Lehmann's bounds on three ¹Σ⁺ levels of Li₃He⁹⁺ (line with spacings R, 2R/3 and R, R = 1 bohr)

Two electrons move in the continuum around fixed nuclei: Li(1), Li(2), Li(3) and He lie on a line in that order, with spacings R, 2R/3 and R, where R = 1. In atomic units Ĥ = h₁ + h₂ + 1/r₁₂, with h = −∇²/2 − 3/r_Li(1) − 3/r_Li(2) − 3/r_Li(3) − 2/r_He. Energies omit the nuclear repulsion, 9/0.6667 + 6/1 + 9/1 + 6/1.6667 + 9/1.6667 + 6/2.6667 ≈ 39.75. The point group is C∞v, of whose rotations about the z axis only multiples of 45° are used to sort the states. In the sector ¹Σ⁺ (totally symmetric), the levels are E₀ ≤ E₁ ≤ …, with each multiplet counted once. Enclose the lowest few together.

Energy bounds are rounded outwards (lower ones and ρ down, upper ones up), and certified gaps are rounded up. Heights above E₀ and their percentages come from the printed bounds.

The states of h below −3.01 are counted by the eigenvalues above 1 of its Birman–Schwinger kernel. Expanding that in 2024 Sturmians, with a bound on the rest, shows that eigenvalue number 27 is at most 0.975, so there are only 26: 10×σ + 5×π + 2×δ + φ. Gaussian orbitals |i⟩ approximate those, and δ + 3×π + 5×σ more allow for correlation. Bounds on their residuals prove h ≥ Σ eᵢ|i⟩⟨i| − 3.01(1 − P), where P projects on all 39. These are the main ones used below, with their radius about the centre of charge, their mean inverse distance from each kind of centre (which shows where they sit) and their e:

orbital | √⟨r²⟩ | ⟨1/r_Li(1)⟩ | ⟨1/r_Li(2)⟩ | ⟨1/r_Li(3)⟩ | ⟨1/r_He⟩ | e
1σ | 0.539 | 0.84 | 2.67 | 2.40 | 0.75 | −13.841
2σ | 0.954 | 1.73 | 1.57 | 1.72 | 0.72 | −10.777
3σ | 1.14 | 2.10 | 1.59 | 1.24 | 0.79 | −9.148
4σ | 1.4 | 0.64 | 0.91 | 1.36 | 2.02 | −7.077
5σ | 1.3 | 0.70 | 1.07 | 0.90 | 0.68 | −5.824

Without repulsion a configuration has its bare energy, the sum of its e. A state with an electron outside P is only known to lie above −13.841 − 3.01 = −16.851, a ceiling on every bound from these orbitals. Bazley's projection restores part of the repulsion: by Cauchy–Schwarz, 1/r₁₂ is at least the operator that is (Q r₁₂ Q)⁻¹ on a set Q of configurations and 0 elsewhere, so that replacement lowers every level.

Alone in Q, a configuration is lifted by 1/⟨r₁₂⟩, which is less than its true ⟨1/r₁₂⟩, while the others stay at their bare energies. The lowest few are:

sector | configuration | bare | ⟨r₁₂⟩ | bare + 1/⟨r₁₂⟩ | ⟨1/r₁₂⟩
¹Σ⁺ | (1σ)² | −13.841 − 13.841 = −27.682 | 0.6848 | −26.22 | 1.94
¹Σ⁺ | 1σ 2σ | −13.841 − 10.777 = −24.618 | 0.8699 | −23.47 | 1.64
¹Σ⁺ | 1σ 3σ | −13.841 − 9.148 = −22.989 | 1.132 | −22.11 | 1.37
¹Σ⁺ | (2σ)² | −10.777 − 10.777 = −21.554 | 1.120 | −20.66 | 1.32
¹Σ⁺ | 1σ 4σ | −13.841 − 7.077 = −20.918 | 1.374 | −20.19 | 1.05
¹Σ⁺ | 2σ 3σ | −10.777 − 9.148 = −19.925 | 0.8638 | −18.77 | 1.68
¹Σ⁺ | 1σ 5σ | −13.841 − 5.824 = −19.665 | 1.340 | −18.92 | 0.970

That projection supplies a ρ ≤ Eₙ. Take the lowest n Ritz functions ψ of K correlated Gaussians, with upper bounds λ and residuals r = (Ĥ − λ)ψ. If their matrix of (Ĥ − x)(Ĥ − ρ) has k negative eigenvalues, then at least k levels lie between x and ρ, so Eₙ₋ₖ > x. That is Lehmann's bound. Even with half its kinetic energy, h is certified to stay above −20. So with T the electrons' kinetic energy and any s > 0, Ĥ + c ≥ (T + s)/2 for c = 40 + s/2. Dividing the product by Ĥ + c gives a weighted bound, in which (ρ + c)μ takes the place of ‖r‖² when x is near λ, for a certified μ ≥ 2⟨r|(T + s)⁻¹|r⟩. For comparison, "one by one" estimates the gap from applying that to single functions from the top down, each taking as its ρ the better of the result for the level above and Bazley's bound on it.

¹Σ⁺ has 15·16/2 (σ⊗σ) + 8·9/2 (π⊗π) + 3·4/2 (δ⊗δ) + 1·2/2 (φ⊗φ) = 163 configurations. With Q made from the lowest orbitals:

orbitals | size of Q | E₀ ≥ | E₁ ≥ | E₂ ≥ | E₃ ≥
1 | 1 | −26.222 | −24.618 | −22.989 | −21.554
2 | 3 | −26.186 | −23.454 | −22.989 | −20.918
3 | 6 | −26.140 | −23.415 | −21.919 | −20.918
5 | 7 | −26.127 | −23.415 | −21.919 | −20.918
7 | 16 | −26.085 | −23.362 | −21.881 | −20.468
12 | 25 | −26.079 | −23.350 | −21.868 | −20.447
18 | 47 | −26.061 | −23.340 | −21.836 | −20.436
26 | 74 | −26.055 | −23.332 | −21.825 | −20.427
33 | 101 | −26.024 | −23.322 | −21.808 | −20.403
39 | 163 | −25.965 | −23.274 | −21.731 | −20.367

Take n = 3, ρ = −20.367, s = 10 and c = 45. In brackets is each Ritz value's gap to its weighted lower bound, with both rounded outwards:

K | λ₀ | λ₁ | λ₂ | seconds
12 | −25.638 (5.222) | −22.896 (4.788) | −21.194 (5.604) | 0.3
24 | −25.787 (0.626) | −23.110 (2.299) | −21.503 (3.140) | 0.6
48 | −25.839 (0.141) | −23.184 (0.433) | −21.593 (1.111) | 1.7
96 | −25.850 (0.026) | −23.204 (0.064) | −21.616 (0.236) | 5.8
192 | −25.8522 (0.0031) | −23.2071 (0.0091) | −21.621 (0.029) | 17
384 | −25.85250 (0.00030) | −23.20750 (0.00094) | −21.6220 (0.0030) | 74

At K = 384, the certified gaps compare with the estimates from the matrix's diagonal alone:

level | ‖r‖²/(ρ − λ) | unweighted gap | μ(ρ + c)/(ρ − λ) | weighted gap | one by one
E₀ | 1.72/5.48550 ≈ 0.31 | 0.32 | 6.41×10⁻⁵·24.633/5.48550 ≈ 0.00029 | 0.00030 | 0.00053
E₁ | 1.99/2.84050 ≈ 0.70 | 0.72 | 0.000108·24.633/2.84050 ≈ 0.00094 | 0.00094 | 0.0016
E₂ | 1.90/1.2550 ≈ 1.5 | 1.5 | 0.000149·24.633/1.2550 ≈ 0.0029 | 0.0030 | 0.0029

level | leading configurations (uncertified) | best enclosure | height above E₀
E₀ | (1σ)² 98% | [−25.85280, −25.85250] | —
E₁ | 1σ 2σ 90%, 1σ 3σ 7% | [−23.20844, −23.20750] | [2.64406, 2.64530] (±0.023%)
E₂ | 1σ 3σ 86%, 1σ 2σ 6% | [−21.6250, −21.6220] | [4.22750, 4.23080] (±0.039%)